Magnetization curves of an Ising model on the square bilayer, with J₁, J₁′, J₂′ and J₃

The infinite square bilayer consists of the integer points (x, y, z) with z = 0 or 1, with metric R² = x² + y² + z². Each site has a spin σ = ±1, and H = Σ J σᵢσⱼ, counting each pair once, with couplings labelled by symmetry class.

class | R² | example | pairs per site
1 | 1 | (0,0,0) to (1,0,0), Δz = 0 | 2
1′ | 1 | (0,0,0) to (0,0,1), Δz = ±1 | 1/2
2′ | 2 | (0,0,0) to (1,1,0), Δz = 0 | 2
3 | 3 | (0,0,0) to (1,1,1) | 2

Bound the least energy per site E₀ at each magnetization M from 0 to 1, for (J₁, J₁′, J₂′, J₃) = (4, −1, 1, −2), (3, −3, 1, 1) and (10, 4, 3, 2).

With spatial averages M = ⟨σ⟩ and C = ⟨σᵢσⱼ⟩, the energy per site is E = 2J₁C₁ + (1/2)J₁′C₁′ + 2J₂′C₂′ + 2J₃C₃. An inequality that holds in every state of a small cluster can be averaged over all the cluster's symmetry images. That makes it a linear constraint on these moments in any configuration, periodic or not. Below, a, b, c, … are the values on a cluster's sites, in order, and brackets give the classes of their pairs. Coexisting domains of two structures attain the chord between their points (M, E). Kanamori's method proves a chord to be E₀ by writing E minus the chord as a sum of nonnegative terms.

For (4, −1, 1, −2), E = 8C₁ − (1/2)C₁′ + 2C₂′ − 4C₃. A search of periodic cells suggests these structures, with moments (M, C₁, C₁′, C₂′, C₃):
I: σ = −1 only where x + y ≡ 0 mod 2 (4-site cell); (0, −1, 1, 1, 1); E = −21/2
II: σ = −1 only at (0,0,0), (1,1,1), with periods (2,0,0), (0,2,0) (8-site cell); (1/2, 0, 0, 0, 1); E = −4
III: σ = +1 everywhere; (1, 1, 1, 1, 1); E = 11/2

On the pair a (0,0,0), b (1,0,0) [in class 1], L₁ = ⟨(1−a)(1−b)⟩ = 1 − 2M + C₁ ≥ 0.
On the right triangle a (0,0,0), b (1,1,0), c (0,0,1) [ac in class 1′; ab in 2′; bc in 3], ⟨(a+b−c)²⟩ = 3 − 2C₁′ + 2C₂′ − 2C₃ ≥ 1, as the sum is odd, so L₂ = 1 − C₁′ + C₂′ − C₃ ≥ 0.
On the square a (0,0,0), b (1,0,0), c (0,1,0), d (1,1,0) [ab, ac, bd, cd in 1; ad, bc in 2′], ⟨(a+b+c+d−1)²⟩ = 5 − 8M + 8C₁ + 4C₂′ ≥ 1, so L₃ = 1 − 2M + 2C₁ + C₂′ ≥ 0.
Chord I–II is exact, as E − (13M − 21/2) = 5L₁ + (1/2)L₂ + (3/2)L₃ + (7/2)(1 − C₃) ≥ 0.
On (0,0,0), (0,0,1) [in class 1′], L₄ = ⟨(1−a)(1−b)⟩ = 1 − 2M + C₁′ ≥ 0.
Chord II–III is exact, as E − (19M − 27/2) = 8L₁ + 2L₂ + (3/2)L₄ + 2(1 − C₃) ≥ 0.

So in a field, with energy E − hM, M = 0 for 0 < h < 13, M = 1/2 for 13 < h < 19 and M = 1 for h > 19. A linear program at fixed M also bounds E₀, starting from the range that the one-site moment leaves each term alone (Fréchet's inequalities). The table gives its bound at the M of I and II as larger clusters are admitted, and the worst gap there, relative to the 21/2 by which I beats a random arrangement with the same M, which has E = 0.

M | 0 | 1/2 | gap
each term alone (Fréchet) | −29/2 | −9/2 | 38%
plus L on ≤ 3 sites | −27/2 | −4 | 29%
plus L on ≤ 4 sites | −21/2 | −4 | 0

For (3, −3, 1, 1), E = 6C₁ − (3/2)C₁′ + 2C₂′ + 2C₃. The candidates are:
IV: σ = −1 only where y ≡ 0 mod 2 (4-site cell); (0, 0, 1, −1, −1); E = −11/2
V: σ = −1 only at (0,0,0), (0,0,1), with periods (2,0,0), (0,2,0) (8-site cell); (1/2, 0, 1, 0, 0); E = −3/2
III: M = 1, E = 17/2

On (0,0,0), (1,1,1) [in class 3], L₅ = ⟨(1−a)(1−b)⟩ = 1 − 2M + C₃ ≥ 0.
On the sites of L₂, (b+c−a)² ≥ 1 gives L₆ = 1 − C₁′ − C₂′ + C₃ ≥ 0.
Chord IV–V is exact, as E − (8M − 11/2) = 3L₃ + L₅ + L₆ + (1/2)(1 − C₁′) ≥ 0.
On (0,0,0), (1,1,0) [in class 2′], L₇ = ⟨(1−a)(1−b)⟩ = 1 − 2M + C₂′ ≥ 0.
Chord V–III is exact, as E − (20M − 23/2) = 6L₁ + (3/2)L₂ + (7/2)L₅ + (1/2)L₇ ≥ 0.
So M = 0 for 0 < h < 8, M = 1/2 for 8 < h < 20 and M = 1 for h > 20. At M = 0 the linear program's bound, with Fréchet's inequalities always kept, drops from −11/2 to −23/2 without L₃ and −15/2 without L₆. No other single L matters there.

For (10, 4, 3, 2), E = 20C₁ + 2C₁′ + 6C₂′ + 4C₃. The candidates are:
VI: σ = −1 only where x + y + z ≡ 0 mod 2 (4-site cell); (0, −1, −1, 1, −1); E = −20
VII: σ = −1 only at (0,0,0), (1,0,1), with periods (2,0,0), (0,2,0) (8-site cell); (1/2, 0, 0, 0, 0); E = 0
III: M = 1, E = 32

Chord VI–VII is exact, as E − (40M − 20) = 8L₁ + 6L₃ + 2L₄ + 4L₅ ≥ 0.
Chord VII–III is exact, as E − (64M − 32) = 20L₁ + 2L₄ + 4L₅ + 6L₇ ≥ 0.
So M = 0 for 0 < h < 40, M = 1/2 for 40 < h < 64 and M = 1 for h > 64. At M = 0 the linear program's bound drops from −20 to −32 without L₃. No other single L matters there.

The searches whose results were kept took under 0.01 s, with candidate clusters and inequalities already listed.